Quantum free energy of a triple well at T = 1

With ħ and Boltzmann's constant 1, H = p²/2 + V on the whole line, and V = (1/2)x⁶ − 3x⁴ + (27/8)x². Bound F = −T ln Z, where Z = tr e^(−H/T).

Bounds are rounded outwards (lower ones down, upper ones up), and the gaps between them come from the printed numbers, unless stated otherwise.

Take a Gaussian state centred at −81/50 with variances 9/100 in x and 14/5 in p. By Wick, ⟨x⁶⟩ ≈ 28.3411, ⟨x⁴⟩ ≈ 8.32895 and ⟨x²⟩ ≈ 2.7144, so ⟨H⟩ ≈ 1.4000 + 14.1706 − 24.9869 + 9.1611 ≈ −0.2552. The variances' product is (n + ½)² = 63/250, and that Bose occupation n gives the entropy S = (n + 1)ln(n + 1) − n ln n ≈ 0.0144. Any state has ⟨H⟩ − TS ≥ F (Gibbs–Bogoliubov), so F ≤ −0.2696.

Oscillator states |n⟩ of frequency 4/3 have ⟨H⟩ ≈ 0.527344n³ − 1.74023n² + 1.72135n + 0.728841, whose lowest values are 0.729, 1.237, 1.429, 4.469, 13.521. By Peierls's inequality their Boltzmann factors sum to at most Z, so all those with n ≤ 39 together give F ≤ −0.0232.

From below, V = (159/968)x² − 5476/1331 + P with P = ((1/2)x² + 4/11)(x² − 37/11)² ≥ 0. Dropping P lowers every level, and leaves a harmonic well with floor −5476/1331 and ω² = 159/484. The floor plus T ln(2 sinh(ω/2T)), about −4.11420 − 0.54294, gives F ≥ −4.6572.

Golden–Thompson, tr e^(A+B) ≤ tr e^A e^B, puts F above its classical value: Z ≤ √(T/2π) ∫e^(−V/T). The first factor is 0.398942, and interval arithmetic puts the integral at most 27.36422, so F ≥ −2.3903. Keeping ω²x²/2 with the kinetic energy, for ω = 1/2, Mehler's kernel gives Z ≤ √(ω/(2π sinh(ω/T))) ∫exp((κx² − V)/T) with κ = ω²/2 − Tω tanh(ω/2T) ≈ 0.002541. The first factor is 0.3908, and with κ unrounded the integral is at most 27.576, so F ≥ −2.3774.

Jensen's inequality for paths about their centroid (Feynman–Hibbs) smears V with variance 1/(12T) = 1/12 into (1/2)x⁶ − (19/8)x⁴ + (65/32)x² + 257/1152. The same formula then bounds Z from below, with an integral of at least 6.7559, so F ≤ −0.9914. Binding paths to their centroid with frequency ω = 11/2 (Feynman–Kleinert) cuts the variance to v = (T/ω²)(u coth u − 1) ≈ 0.0585973, where u = ω/2T, and adds T ln(sinh u/u) − ω²v/2 ≈ 0.15487. The potential is then about 0.5x⁶ − 2.561x⁴ + 2.398x² + 0.3232. Unrounded, it gives an integral of at least 7.992, so F ≤ −1.1595.

Another split, picked for its gap in a larger basis, is V = (27/8)x² − 16 + P with P = ((1/2)x² + 1)(x² − 4)². Now keep P, and let Π project on the harmonic well's lowest states. The levels of ΠHΠ bound F from above. Replacing P by the smaller PΠ(ΠPΠ)⁻¹ΠP (Bazley–Fox) bounds it from below, and changes only finitely many harmonic levels, so the rest sum exactly. Gaps are relative to the estimated mean energy above V's minimum, Δ ≈ 3.29.
states | F ≥ | F ≤ | gap/Δ | time
2 | −9.606 | 0.833 | 317% | <0.01 s
4 | −4.891 | 0.340 | 159% | <0.01 s
6 | −1.971 | −0.629 | 41% | <0.01 s
8 | −1.518 | −1.053 | 14% | <0.01 s
12 | −1.321 | −1.236 | 2.6% | <0.01 s
16 | −1.290 | −1.271 | 0.58% | <0.01 s
24 | −1.28311 | −1.28253 | 0.018% | <0.01 s
32 | −1.282911 | −1.282874 | 0.0011% | <0.01 s
48 | −1.2829011 | −1.2828997 | 4.3×10⁻⁵% | 0.01 s
With 16 states the first levels lie in [−0.52, −0.49], [−0.47, −0.44], [1.164, 1.172], [3.00, 3.03], [4.72, 4.80]. With the first split, 12 states would leave an unrounded gap of 63% of Δ. That split's harmonic bound beats the first row's lower bound.

These are the bounds on F over a range of temperatures, with each simple method's parameters chosen anew.
T | harmonic: F ≥ | classical: F ≥ | Mehler: F ≥ | 48 states | Gaussian: F ≤ | Peierls: F ≤ | Hibbs: F ≤ | Kleinert: F ≤
4 | −10.790 | −5.928 | −5.908 | [−5.658, −5.657] | −3.507 | −4.398 | −5.643 | −5.647
2 | −6.460 | −3.035 | −3.019 | [−2.481, −2.480] | −0.749 | −1.270 | −2.410 | −2.437
1 | −4.658 | −2.391 | −2.378 | [−1.283, −1.282] | −0.269 | −0.023 | −0.991 | −1.159
1/2 | −3.933 | −2.590 | −2.580 | [−0.838, −0.837] | −0.268 | −0.268 | −0.053 | −0.645
1/4 | −3.655 | −2.900 | −2.888 | [−0.656, −0.655] | −0.268 | −0.268 | 0.519 | −0.446